Pairing of 11 active neutrons in the orbits above ²⁰⁸Pb: quasi-spin bounds

Above a frozen core, the model keeps five levels (g9/2, i11/2, j15/2, d5/2, s1/2) at ε = 0, 0.8, 1.4, 1.6, 2 MeV, with room for 5, 6, 8, 3, 1 time-reversed pairs. Of the 11 neutrons, one in i11/2 stays unpaired (seniority 1), and its fixed energy 0.8 is left out. With p_j pairs in level j, and S₊ = Σ S_j₊ creating a pair in any state,
H = 1.6 p₂ + 2.8 p₃ + 3.2 p₄ + 4 p₅ − G S₊S₋, G = 0.15 MeV.
Bound the lowest energy E in this sector.

Bounds are rounded outwards (lower ones down, upper ones up), and the terms that go into them to the safe side. Gaps come from the printed numbers, unless stated otherwise.

Blocking leaves Ω = 5, 5, 8, 3, 1 places for 5 pairs. The levels are quasi-spins 5/2, 5/2, 4, 3/2, 1/2, with S_j₊S_j₋ = p_j(Ω_j − p_j + 1). The Fermi sea p = (5, 0, 0, 0, 0) gives E ≤ 0 − 0.15·(5·1) = −0.75. The total quasi-spin is ≤ 11, so its Casimir gives S₊S₋ ≤ 5·18 = 90 and E ≥ 0 − 0.15·90 = −13.5. The state φ that attains 90 fills each level to 5/22, and has energy (5/22)·44 − 13.5 ≤ −3.50.

Schur complement. The state φ draws 5 of 22 places without replacement, so its energy variance is (5·17/21)·[122.24/22 − (44/22)²] ≤ 6.3. Orthogonal to φ the quasi-spin is ≤ 10, so S₊S₋ ≤ 4·17 and H ≥ 0 − 0.15·68 = −10.2. The lower root of (−3.5 − E)(−10.2 − E) = 6.3 gives E ≥ −11.04.

Cauchy–Schwarz. With weights w = 0.308, 0.237, 0.3, 0.122, 0.033 of sum 1, S₊S₋ ≤ Σ S_j₊S_j₋/w_j, so H ≥ Σ f_j(p_j) with convex f_j:
f₁ = −(0.15/0.308) p(6 − p), increments −2.44, −1.46, −0.49, 0.49, 1.46
f₂ = 1.6 p − (0.15/0.237) p(6 − p), increments −1.56, −0.30, 0.97, 2.23, 3.50
f₃ = 2.8 p − (0.15/0.3) p(9 − p), increments −1.20, −0.20, 0.80, 1.80, 2.80, 3.80, 4.80, 5.80
f₄ = 3.2 p − (0.15/0.122) p(4 − p), increments −0.49, 1.97, 4.43
f₅ = 4 p − (0.15/0.033) p(2 − p), increments −0.55
The 5 smallest increments end at −0.55 (next: −0.49) and give p = (2, 1, 1, 0, 1), so E ≥ −3.897 − 1.565 − 1.2 + 0 − 0.546 ≥ −7.21.

Two-level pieces. Write H as a sum of four pieces, each with one step of the spectrum and a share of G, so that E is at least the sum of their minima. With q pairs above level k, a piece is tridiagonal in q, for two quasi-spins that Perron–Frobenius makes maximal.
k | piece | quasi-spins | q | lowest ≥
1 | 1.6 q − 0.0855 S₊S₋ | 5/2, 17/2 | 0 to 5 | −2.728
2 | 1.2 q − 0.06 S₊S₋ | 5, 6 | 0 to 5 | −3.195
3 | 0.4 q − 0.003 S₊S₋ | 9, 2 | 0 to 4 | −0.216
4 | 0.8 q − 0.0015 S₊S₋ | 21/2, 1/2 | 0 to 1 | −0.128
Piece 1 has diagonal (−0.4275, −0.5375, −0.3055, 0.2685, 1.1845, 2.4425) and off-diagonal −0.0855·(√85, 16, √405, √448, √325). Shifted by 2.728, its pivots are 2.30, 1.92, 1.45, 0.952, 0.472, 0.14 > 0.
Piece 3 has diagonal (−0.21, 0.208, 0.638, 1.08, 1.534) and off-diagonal −0.003·(√280, √360, √288, √136). Shifted by 0.216, its pivots are 0.00600, 0.00400, 0.0440, 1.24, 1.7 > 0.
Piece 4 has diagonal (−0.1275, 0.6905) and off-diagonal −0.0015·(√85). Shifted by 0.128, its pivots are 0.000500, 0.44 > 0.
Summing all four, E ≥ −6.27.

Barta. No off-diagonal element of H is positive, so E is at least the least local energy Hψ/ψ of any ψ > 0. With the amplitude Π x_j^p_j on each placement of the 5 pairs, Hψ/ψ = Σ 2ε_j p_j − G[5 + (Σ p_j/x_j)(Σ (Ω_j − p_j) x_j)]. For x = 1, 0.535, 0.396, 0.365, 0.314, the five lowest of the 86 fillings p and the highest are
(0, 0, 5, 0, 0): 14 − 0.15·(5 + 12.627·10.272) ≥ −6.21
(0, 0, 4, 1, 0): 14.4 − 0.15·(5 + 12.841·10.303) ≥ −6.20
(5, 0, 0, 0, 0): 0 − 0.15·(5 + 5·7.252) ≥ −6.19
(0, 0, 3, 2, 0): 14.8 − 0.15·(5 + 13.056·10.334) ≥ −6.19
(0, 0, 4, 0, 1): 15.2 − 0.15·(5 + 13.286·10.354) ≥ −6.19
(3, 0, 0, 1, 1): 7.2 − 0.15·(5 + 8.925·8.573) ≥ −5.03
So E ≥ −6.21.

The projected BCS state (S₁₊ + 0.55 S₂₊ + 0.39 S₃₊ + 0.35 S₄₊ + 0.3 S₅₊)⁵|blocked⟩/5! has a squared norm of about 123, the t⁵ coefficient of (1 + t)⁵ (1 + 0.3025 t)⁵ (1 + 0.1521 t)⁸ (1 + 0.1225 t)³ (1 + 0.09 t). It has ⟨p⟩ ≈ 2.54, 1.11, 0.978, 0.301, 0.0752 and, from unrounded values, Σ 2ε_j⟨p_j⟩ ≤ 5.77881 and ⟨S₊S₋⟩ ≥ 75.68993, so E ≤ 5.77881 − 0.15·75.68993 ≤ −5.5746. Barta's least and greatest local energies Hψ/ψ for a converged ψ > 0 (86 components, 30 ms) give −5.5788 ≤ E ≤ −5.5787, with ⟨p⟩ ≈ 2.55, 1.11, 0.967, 0.303, 0.0730. That upper bound is a gain of 4.8287 MeV on the sea, of which this projected state misses 0.085%.

The column G = 0.15 gives the gap from each lower bound above to −5.5787, as a share of that gain. The other two use their own gains, and retuned, unrounded bounds.
method | G = 0.0375 | G = 0.15 | G = 0.6 | time
Casimir | 4103% | 164% | 23% | <1 ms
Schur | 3861% | 113% | 2.1% | <1 ms
Cauchy–Schwarz | 1.2% | 34% | 19% | 90 ms
two-level pieces | 98% | 14% | 0.66% | 0.1 s
Barta | 293% | 13% | 0.30% | 40 ms